Stability against breakup of a biexciton with hole masses 1.5 and 1 and electron masses 5 and 1.5 in a plane

Four point charges move in a continuous plane, with H = Σ pᵢ²/2mᵢ + Σᵢ<ⱼ qᵢqⱼ/rᵢⱼ and ħ = 1. Particles 1 to 4 have charges −1, +1, −1, +1 and masses 5, 1.5, 1.5, 1. E is the bottom of the spectrum, at zero total momentum. Labels such as 12 name groups of particles. Is there a bound state, and by how much?

All bounds are rounded outwards (lower ones down, upper ones up), with T and the required −V rounded up. Percentages come from the printed numbers and, except the first trial function's, are rounded down.

By the HVZ theorem the continuum starts at the lowest breakup into two fragments. A trial energy proves binding only against lower bounds on those. A fragment with no attraction counts as 0, and a pair with attraction −g/r and ν = 1/mᵢ + 1/mⱼ has −2g²/ν. Triples are bounded below by a verified local energy (Barta) or by their pairs. Upper bounds come from Gaussians or from their own breakups. Rounded outwards:
12: g = 1, ν = 13/15, energy [−2.3077, −2.3076]
14: g = 1, ν = 1.2, energy [−1.6667, −1.6666]
23: g = 1, ν = 4/3, energy −1.5
34: g = 1, ν = 5/3, energy −1.2
123: [−2.3460, −2.3341], at least 1.1% below its pair 12
124: [−2.3547, −2.3401], at least 1.4% below its pair 12
134: [−1.7292, −1.7174], at least 3.0% below its pair 14
234: [−1.5616, −1.5511], at least 3.4% below its pair 23

The breakups are:
fragments | their charges | energy
12 + 34 | 0, 0 | [−3.5077, −3.5076]
14 + 23 | 0, 0 | [−3.1667, −3.1666]
124 + 3 | +1, −1 | [−2.3547, −2.3401]
123 + 4 | −1, +1 | [−2.3460, −2.3341]
134 + 2 | −1, +1 | [−1.7292, −1.7174]
234 + 1 | +1, −1 | [−1.5616, −1.5511]
13 + 24 | −2, +2 | 0
The lowest is 12 + 34.

A first trial function is exp(−Σ aᵢⱼrᵢⱼ²), with a₁₂ = 2.1, a₁₄ = 0.0073, a₂₃ = 0.0060, a₃₄ = 0.56 and the rest zero. Its kinetic energy is Σaν ≈ (2.1 × 13/15 + 0.0073 × 1.2 + 0.0060 × 4/3 + 0.56 × 5/3) ≈ 2.77. Each ⟨1/r⟩ is √(2π/Ω), where Ω is the pair's resistance in a network of conductances aᵢⱼ: Ω₁₂ = 0.4754, Ω₁₃ = 75.82, Ω₁₄ = 75.64, Ω₂₃ = 75.86, Ω₂₄ = 75.69, Ω₃₄ = 1.775. The potential energy is −3.635 + 0.2879 − 0.2882 − 0.2878 + 0.2881 − 1.881 ≈ −5.52. The total, about −2.75, is 22% short of −3.5077.

Sums of such Gaussians, with every aᵢⱼ locally optimized as a random search adds terms, under a growing cap on their widths, give in ball arithmetic the upper bounds U. Margins are relative, and rounded down.
Gaussians | U | margin below −3.5077 | seconds
1 | −2.74 | −21.9% | 0.04
3 | −3.31 | −5.64% | 0.1
8 | −3.47 | −1.08% | 0.3
20 | −3.6642 | 4.46% | 0.8
60 | −3.7080 | 5.71% | 2.1
200 | −3.7135 | 5.86% | 8.6
With one Gaussian, this search didn't improve on the function above.

U first passes −3.5077 with 20 Gaussians. The system is bound, by at least 0.205. A separate splitting of H into triples gives E ≥ −4.464, so the binding energy is at most 0.957.

In the last trial state (⟨1/r⟩ is rounded so as to raise the energy, and ⟨r⟩ is uncertified):
pairs | qᵢqⱼ | ⟨1/r⟩ | ⟨r⟩ | ⟨r⟩ of the pair alone
12 | −1 | 3.8529 | 0.561 | 0.433
13 | +1 | 1.3984 | 1.10 | –
14 | −1 | 2.1792 | 0.984 | 0.600
23 | −1 | 2.0190 | 1.02 | 0.667
24 | +1 | 1.3929 | 1.16 | –
34 | −1 | 2.1670 | 0.898 | 0.833
Its potential energy is thus V ≤ −7.4268, and its kinetic energy is found to be T ≤ 2.5469/m₁ + 2.2706/m₂ + 0.99878/m₃ + 1.0247/m₄. For other masses the same state, best dilated, gives E ≤ −V²/(4T). That proves binding if it's below each breakup whose fragments don't have opposite charges, since a 1/r tail binds any that do. For example:
change | T | E ≤ | those breakups ≥ | verdict
m₁ × 0.8 | 3.8411 | −3.589 | −3.382 (12 + 34) | bound
m₁ × 1.25 | 3.6118 | −3.817 | −3.620 (12 + 34) | bound
m₂ × 0.8 | 4.0921 | −3.369 | −3.136 (12 + 34) | bound
m₂ × 1.25 | 3.4110 | −4.042 | −3.928 (12 + 34) | bound
m₃ × 0.8 | 3.8802 | −3.553 | −3.399 (12 + 34) | bound
m₃ × 1.25 | 3.5805 | −3.851 | −3.613 (12 + 34) | bound
m₄ × 0.8 | 3.9699 | −3.473 | −3.352 (12 + 34) | bound
m₄ × 1.25 | 3.5088 | −3.929 | −3.672 (12 + 34) | bound
At the original masses it's enough that −V ≥ 7.2185 > √(4 × 3.7137 × 3.5077). The repulsions add up to at most 2.792 and can only raise thresholds, so they could all be 7.4% stronger.